Proving Temple's hypothesis for ¹A′ and ³A′ in LiH₂³⁺ (isosceles triangle with apex angle 150°, R = 1.25 bohr)

Two electrons move in the continuum around fixed nuclei: Li and H(2) are each a distance R from H(1), at an angle of 150°, where R = 1.25. In atomic units Ĥ = h₁ + h₂ + 1/r₁₂, with h = −∇²/2 − 3/r_Li − 1/r_H(1) − 1/r_H(2). Energies omit the nuclear repulsion, 1/1.25 + 3/1.25 + 3/2.415 ≈ 4.442. The point group is Cs, with Li at (0.73, 0, 0), H(1) at (−0.50, −0.21, 0) and H(2) at (−1.68, 0.21, 0). In each of the sectors ¹A′ (totally symmetric) and ³A′, the levels are E₀ ≤ E₁ ≤ …, with each multiplet counted once. How much repulsion must a bound on E₁ keep for Temple's inequality to bound E₀?

Bounds are rounded outwards (lower ones and ρ down, upper ones up). Gaps and widths come from the printed numbers, and the gaps are rounded up.

For a normalized ψ of K symmetrized correlated Gaussians, λ = ⟨Ĥ⟩ is an upper bound and r = (Ĥ − λ)ψ is the residual. If λ < ρ ≤ E₁, then (Ĥ − E₀)(Ĥ − ρ) ≥ 0, which gives Temple's E₀ ≥ λ − ‖r‖²/(ρ − λ). Even with half its kinetic energy, h is certified to stay above −11. So with T the electrons' kinetic energy and any s > 0, Ĥ + c ≥ (T + s)/2 for c = 22 + s/2. Dividing the product by Ĥ + c discounts the residual's short wavelengths, and gives the weighted bound E₀ ≥ λ − μ(ρ + c)/(ρ − λ) for a certified μ ≥ 2⟨r|(T + s)⁻¹|r⟩. Both norms are rounded up far enough to cover the rounding of λ.

The states of h below −0.63 are counted by the eigenvalues above 1 of its Birman–Schwinger kernel. Expanding that in 1950 Sturmians, with a bound on the rest, shows that eigenvalue number 30 is at most 0.969, so there are only 29: 19×a′ + 10×a″. Gaussian orbitals |i⟩ approximate those, and 6×a′ + 2×a″ more, marked °, allow for correlation. Bounds on their residuals prove h ≥ Σ eᵢ|i⟩⟨i| − 0.63(1 − P), where P projects on all 37. These are the main ones used below, with their radius about the centre of charge, their mean inverse distance from each kind of centre (which shows where they sit) and their e:

orbital | √⟨r²⟩ | ⟨1/r_Li⟩ | ⟨1/r_H(1)⟩ | ⟨1/r_H(2)⟩ | e
1a′ | 0.893 | 2.97 | 0.84 | 0.42 | −5.740
2a′ | 1.24 | 0.84 | 1.44 | 0.88 | −3.032
3a′ | 1.60 | 0.81 | 0.72 | 0.50 | −2.170
4a′ | 2.1 | 0.74 | 0.61 | 0.57 | −1.909
5a′ | 2.1 | 0.72 | 0.61 | 0.83 | −1.802
7a′ | 2.8 | 0.46 | 0.56 | 0.42 | −1.322
9a′ | 3.4 | 0.41 | 0.38 | 0.30 | −1.086
24a′° | 2.3 | 1.59 | 1.20 | 0.87 | −0.021
25a′° | 2.6 | 1.21 | 0.72 | 0.43 | 0.006

Without repulsion a configuration has its bare energy, the sum of its e. A state with an electron outside P is only known to lie above −5.740 − 0.63 = −6.370, a ceiling on every bound from these orbitals. Bazley's projection restores part of the repulsion: by Cauchy–Schwarz, 1/r₁₂ is at least the operator that is (Q r₁₂ Q)⁻¹ on a set Q of configurations and 0 elsewhere, so that replacement lowers every level. A bound is set either by an eigenvalue of the matrix inside Q or by something left outside. Q starts from the lowest two configurations. Each later step adds the lowest one outside if that holds the bound down, and otherwise the one that gains most at that step. The first few give a certificate: with their bare energies D on a diagonal and a rounded matrix M ≥ Q r₁₂ Q, completing squares in D + M⁻¹ − x leaves as many negative ones as there are eigenvalues below x. That is done with the exact M⁻¹ and shown rounded, without terms under 0.0005, and rounding M and x can leave it a little below the table's row for the same configurations. The conclusions use each table's last row, and not these short certificates. Each table also shows how far below λ the two bounds on E₀ fall with that ρ, rounded up.

¹A′ has 25·26/2 (a′⊗a′) + 12·13/2 (a″⊗a″) = 403 configurations. With K = 256 (31 s), λ = −9.7759193, ‖r‖² = 0.302, s = 5, c = 24.5 and μ = 1.29×10⁻⁶.

added to Q | its bare energy | ρ set by | ρ | ρ − λ | Temple gap | weighted gap
nothing |  | 1a′ 2a′ | −8.772 | 1.0039193 | 0.301 | 0.0000203
(1a′)² | −5.740 − 5.740 = −11.480 | 1a′ 2a′ | −8.772 | 1.0039193 | 0.301 | 0.0000203
1a′ 2a′ | −5.740 − 3.032 = −8.772 | Q's matrix | −8.116 | 1.6599193 | 0.182 | 0.0000128
1a′ 5a′ | −5.740 − 1.802 = −7.542 | Q's matrix | −8.098 | 1.6779193 | 0.180 | 0.0000127
1a′ 4a′ | −5.740 − 1.909 = −7.649 | Q's matrix | −8.088 | 1.6879193 | 0.179 | 0.0000126
1a′ 24a′° | −5.740 − 0.021 = −5.761 | Q's matrix | −8.083 | 1.6929193 | 0.179 | 0.0000126
1a′ 7a′ | −5.740 − 1.322 = −7.062 | Q's matrix | −8.078 | 1.6979193 | 0.178 | 0.0000125
all 403 |  | Q's matrix | −8.028 | 1.7479193 | 0.173 | 0.0000122

Dropping the repulsion already gives ρ > λ. For the first three, with x = −8.099:

rows of M | rows of M⁻¹, to four decimals | diagonal of D + M⁻¹ − x
0.739  −0.158  −0.153 | 1.4156  0.1691  0.1267 | −1.9654
−0.158  1.580  −0.344 | 0.1691  0.6758  0.1191 | 0.0028
−0.153  −0.344  2.169 | 0.1267  0.1191  0.4889 | 1.0459

The quadratic form is about −1.965(v₁ − 0.086v₂ − 0.064v₃)² + 1.054(v₃ + 0.123v₂)² + 0.0013v₂². Outside Q nothing is below 1a′ 3a′ at −7.910, so E₁ ≥ −8.099, against the table's −8.098.

³A′ has 25·24/2 (a′⊗a′) + 12·11/2 (a″⊗a″) = 366 configurations. With K = 256 (29 s), λ = −8.112577, ‖r‖² = 0.304, s = 5, c = 24.5 and μ = 6.59×10⁻⁶.

added to Q | its bare energy | ρ set by | ρ | ρ − λ | Temple gap | weighted gap
nothing |  | 1a′ 3a′ | −7.910 | 0.202577 | 1.51 | 0.000540
1a′ 2a′ | −5.740 − 3.032 = −8.772 | 1a′ 3a′ | −7.910 | 0.202577 | 1.51 | 0.000540
1a′ 3a′ | −5.740 − 2.170 = −7.910 | 1a′ 4a′ | −7.649 | 0.463577 | 0.656 | 0.000240
1a′ 4a′ | −5.740 − 1.909 = −7.649 | 1a′ 5a′ | −7.542 | 0.570577 | 0.533 | 0.000196
1a′ 5a′ | −5.740 − 1.802 = −7.542 | Q's matrix | −7.308 | 0.804577 | 0.378 | 0.000141
1a′ 9a′ | −5.740 − 1.086 = −6.826 | Q's matrix | −7.298 | 0.814577 | 0.374 | 0.000140
1a′ 25a′° | −5.740 + 0.006 = −5.734 | Q's matrix | −7.293 | 0.819577 | 0.371 | 0.000139
all 366 |  | Q's matrix | −7.258 | 0.854577 | 0.356 | 0.000133

Dropping the repulsion already gives ρ > λ. For the first three, with x = −7.307:

rows of M | rows of M⁻¹, to four decimals | diagonal of D + M⁻¹ − x
1.686  −0.097  −0.307 | 0.6121  0.0299  0.0949 | −0.8529
−0.097  1.660  0.103 | 0.0299  0.6059  −0.0273 | 0.0029
−0.307  0.103  1.948 | 0.0949  −0.0273  0.5297 | 0.1877

The quadratic form is about −0.853(v₁ − 0.035v₂ − 0.111v₃)² + 0.198(v₃ − 0.121v₂)² + 0.0010v₂². Outside Q nothing is below 1a′ 5a′ at −7.542, so E₁ ≥ −7.542.

Below, E₀ is enclosed by λ and the smallest gap. Separate Ritz calculations bound E₁ from above. The width of E₀'s enclosure is given relative to the ionization energy (the ion's ground energy, from a separate trial function, less this level's upper bound: −5.735 + 9.775 = 4.040 for ¹A′, −5.735 + 8.112 = 2.377 for ³A′).

sector | leading configurations of E₀ → E₁ (uncertified) | E₀ | width | E₁ | E₁ − E₀
¹A′ | (1a′)² (96%) → 1a′ 2a′ (91%) | [−9.7759315, −9.7759193] | 0.00030% | [−8.028, −7.991] | [1.747, 1.785]
³A′ | 1a′ 2a′ (97%) → 1a′ 3a′ (91%) | [−8.112710, −8.112577] | 0.0056% | [−7.258, −7.239] | [0.854, 0.874]

The second Ritz value of ψ's Gaussians, −7.989 in ¹A′ and −7.165 in ³A′, is above E₁ and would be a false ρ. The lowest triplet is ³A′, as the same methods give ³A″ ≥ −7.220.